Ising model on the simple cubic lattice, with J₁, J₂, J₄, J₅ and h

The infinite simple cubic lattice consists of the integer points (x, y, z), with metric R² = x² + y² + z². Each site has a spin σ = ±1, and H = Σ J σᵢσⱼ − Σ h σᵢ, counting each pair once, with couplings labelled by symmetry class.

class | R² | example | pairs per site
1 | 1 | (0,0,0) to (1,0,0) | 3
2 | 2 | (0,0,0) to (1,1,0) | 6
4 | 4 | (0,0,0) to (2,0,0) | 3
5 | 5 | (0,0,0) to (2,1,0) | 12

Bound the ground-state energy per site, E₀, for (J₁, J₂, J₄, J₅, h) = (−5, 3, −3, 1, 15) and (−8, 1, 2, 1, 3).

With spatial averages M = ⟨σ⟩ and C = ⟨σᵢσⱼ⟩, the energy per site is E = 3J₁C₁ + 6J₂C₂ + 3J₄C₄ + 12J₅C₅ − hM. An inequality that holds in every state of a small cluster can be averaged over all the cluster's symmetry images. That makes it a linear constraint on these moments in any configuration, periodic or not. Below, a, b, c, … are the values on a cluster's sites, in order, and brackets give the classes of their pairs. Each step adds a constraint that the last optimum violates, and minimizes E again. The steps were picked from a wider search, with the final certificate known.

For (−5, 3, −3, 1, 15), E = −15M − 15C₁ + 18C₂ − 9C₄ + 12C₅. Term by term, E ≥ −69 at the moments (M, C₁, C₂, C₄, C₅) = (1, 1, −1, 1, −1).
On the pair a (0,0,0), b (1,1,0) [in class 2], L₁ = ⟨(1−a)(1−b)⟩ = 1 − 2M + C₂ ≥ 0. It was −2 at the last optimum; now linear programming gives E ≥ −54 at (0, 1, −1, 1, −1).
On the right triangle a (0,0,0), b (2,0,0), c (0,1,0) [ac in class 1; ab in 4; bc in 5], ⟨(b+c−a)²⟩ = 3 − 2C₁ − 2C₄ + 2C₅ ≥ 1, as the sum is odd, so L₂ = 1 − C₁ − C₄ + C₅ ≥ 0. It was −2; now E ≥ −36 at (0, 1, −1, −1, −1).
On (1,0,0), (0,1,0), (0,0,1) [all pairs in class 2], (a+b+c)² ≥ 1 gives L₃ = 1 + 3C₂ ≥ 0. It was −2; now E ≥ −29 at (1/3, 1, −1/3, −1, −1).
On (0,0,0), (1,0,0), (0,1,0) [ab, ac in 1; bc in 2], (b+c−a)² ≥ 1 gives L₄ = 1 − 2C₁ + C₂ ≥ 0. It was −4/3; now E ≥ −25 at (1/3, 1/3, −1/3, −1/3, −1).
On (0,0,0), (2,1,0), (1,2,0) [bc in 2; ab, ac in 5], (a+b+c)² ≥ 1 gives L₅ = 1 + C₂ + 2C₅ ≥ 0. It was −4/3; now E ≥ −23 at (1/3, 1/3, −1/3, 1/3, −1/3).
On the tetrahedron a (0,0,0), b (2,0,0), c (0,1,0), d (0,0,1) [ac, ad in 1; cd in 2; ab in 4; bc, bd in 5], ⟨(b+c+d−a−1)²⟩ = 5 − 4M − 4C₁ + 2C₂ − 2C₄ + 4C₅ ≥ 1, so L₆ = 2 − 2M − 2C₁ + C₂ − C₄ + 2C₅ ≥ 0. It was −2/3; now E ≥ −21 at (1/3, 1/3, −1/3, 1, 1/3).
On the tetrahedron a (0,0,0), b (1,0,0), c (0,1,0), d (0,0,1) [ab, ac, ad in 1; bc, bd, cd in 2], ⟨(b+c+d−a−1)²⟩ = 5 − 4M − 6C₁ + 6C₂ ≥ 1, so L₇ = 2 − 2M − 3C₁ + 3C₂ ≥ 0. It was −2/3; now E ≥ −61/3 at (1/3, 1/9, −1/3, 1, 1/9).
On a (0,0,0), b (1,0,0), c (2,0,0), d (0,1,0), e (0,0,1), f (1,1,1) [ab, ad, ae, bc in 1; bd, be, bf, de, df, ef in 2; af, cf in a further class 3, with R² = 3; ac in 4; cd, ce in 5], ⟨(b+c+d+e+f−a−1)²⟩ = 7 − 8M − 4C₁ + 12C₂ − 2C₄ + 4C₅ ≥ 1, so L₈ = 3 − 4M − 2C₁ + 6C₂ − C₄ + 2C₅ ≥ 0. It was −4/3; now E ≥ −35/2 at (1/2, 1/3, 0, 1, 1/3).
The certificate is E + 35/2 = (13/4)L₂ + (9/4)L₆ + L₇ + (17/8)L₈ + (11/8)(1 − C₄), in which no term is negative. From above, a search of periodic cells suggests σ = −1 only at (0,0,0), with periods (1,0,0), (0,2,0), (0,0,2) (4-site cell). Per cell 4 of 12, 12 of 24, 0 of 12 and 16 of 48 pairs are antiparallel, which matches the optimum, so E₀ = −35/2.
Relative to the ordering energy (a uniformly random configuration’s energy minus this one’s), 35/2, the gap went 294%, 209%, 106%, 66%, 43%, 31%, 20%, 16%, 0, and dropping one constraint reopens it to 8.6% (L₂), 5.9% (L₆), 2.9% (L₇) or 16% (L₈). The simpler choice of σ = −1 only where z ≡ 0 mod 2 (2-site cell) has moments (0, 1/3, −1/3, 1, 1/3), so the certificate's nonzero term is L₆ = 2/3, and it lies (9/4)·(2/3) = 3/2 above the lower bound.

For (−8, 1, 2, 1, 3), E = −3M − 24C₁ + 6C₂ + 6C₄ + 12C₅. With L₁ to L₈, E ≥ −36 at (0, 1, 1, −1, −1).
On (0,0,0), (1,0,0), (2,0,0) [ab, bc in 1; ac in 4], (a−b+c)² ≥ 1 gives L₉ = 1 − 2C₁ + C₄ ≥ 0. It was −2; now E ≥ −18 at (0, 1/2, 0, 0, −1/2).
On a (0,−1,0), b (−1,0,0), c (0,0,0), d (1,0,0), e (0,1,0), f (0,0,2) [ac, bc, cd, ce in 1; ab, ad, be, de in 2; ae, bd, cf in 4; af, bf, df, ef in 5], ⟨(a+b−2c+d+e+f)²⟩ = 9 − 16C₁ + 8C₂ + 8C₅ ≥ 1, so L₁₀ = 1 − 2C₁ + C₂ + C₅ ≥ 0. It was −1/2; now E ≥ −87/5 at (1/5, 2/5, 3/5, −1/5, −4/5).
On (0,0,0), (2,1,0) [in class 5], L₁₁ = ⟨(1−a)(1−b)⟩ = 1 − 2M + C₅ ≥ 0. It was −1/5; now E ≥ −171/10 at (1/10, 2/5, 3/5, −1/5, −4/5).
On (0,0,0), (1,0,0), (2,1,0) [ab in 1; bc in 2; ac in 5], (a−b+c)² ≥ 1 gives L₁₂ = 1 − C₁ − C₂ + C₅ ≥ 0. It was −4/5; now E ≥ −225/14 at (3/14, 2/7, 1/7, −3/7, −4/7).
On (0,0,0), (2,0,0), (1,2,0) [ab in 4; ac, bc in 5], (a+b+c)² ≥ 1 gives L₁₃ = 1 + C₄ + 2C₅ ≥ 0. It was −4/7; now E ≥ −153/10 at (3/10, 2/5, 1/5, −1/5, −2/5).
On a (0,0,−1), b (0,−1,0), c (0,0,0), d (1,0,0), e (2,0,0), f (0,1,0), g (0,0,1) [ac, bc, cd, cf, cg, de in 1; ab, ad, af, bd, bg, df, dg, fg in 2; ag, bf, ce in 4; ae, be, ef, eg in 5], ⟨(a+b−c−d+e+f+g)²⟩ = 7 − 8C₁ + 2C₄ + 8C₅ ≥ 1, so L₁₄ = 3 − 4C₁ + C₄ + 4C₅ ≥ 0. It was −2/5; now E ≥ −15 at (1/3, 1/3, 0, −1/3, −1/3).
On a (0,0,0), b (1,0,0), c (0,1,0), d (1,1,0), e (2,1,0), f (1,2,0), g (0,0,1), k (1,0,1), l (2,0,1), m (0,1,1), o (2,1,1), p (0,2,1), r (1,2,1), s (1,0,2), t (0,1,2), u (1,1,2), add these lines, whose means follow the arrows:
  −2(e + f + l + p + s + t) − 4a → −16M
  −(bd + bk + cd + cm + gk + gm) − 2(de + df + eo + fr + kl + ks + lo + mp + mt + pr + su + tu) → −30C₁
  3(ef + el + fp + ls + pt + st) + be + bl + cf + cp + do + dr + gs + gt + ko + ku + mr + mu − (dk + dm + km + or + ou + ru) → 24C₂
  −3(du + kr + mo) → −9C₄
  4(ae + af + al + ap + as + at) + 2(ds + dt + em + eu + fk + fu + kp + lm + lr + op + ot + rs) + br + bu + co + cu + go + gr → 54C₅
  bm + ck + dg − (bo + cr + gu) → 0, in class 3
  ep + es + fl + ft + lt + ps − (bp + bt + cl + cs + eg + fg) → 0, in a further class 6, with R² = 6
Over 2¹⁶ states the least sum is −25, so L₁₅ = 25 − 16M − 30C₁ + 24C₂ − 9C₄ + 54C₅ ≥ 0. It was −16/3; now E ≥ −14 at (0, 1/3, 0, −1/3, −1/3).
The certificate is E + 14 = (121/16)L₉ + (3/2)L₁₀ + (1/16)L₁₃ + (1/16)L₁₄ + (3/16)L₁₅. Take σ = −1 only where y − z ≡ 0, 1 mod 4 (4-site cell). Per cell 4 of 12, 12 of 24, 8 of 12 and 32 of 48 pairs are antiparallel, which matches the optimum, so E₀ = −14.
Relative to the ordering energy, 14, the gap went 157%, 29%, 24%, 22%, 15%, 9.3%, 7.1%, 0, and dropping one constraint reopens it to 42% (L₉), 3.6% (L₁₀), 0.18% (L₁₃), 0.18% (L₁₄) or 7.1% (L₁₅). The simpler choice of σ = +1 everywhere has moments (1, 1, 1, 1, 1), so the certificate's nonzero terms are L₁₀ = 1, L₁₃ = 4, L₁₄ = 4 and L₁₅ = 48, and it lies (3/2)·1 + (1/16)·4 + (1/16)·4 + (3/16)·48 = 11 above the lower bound.

The searches whose results were kept took 1 s, with candidate clusters and inequalities already listed.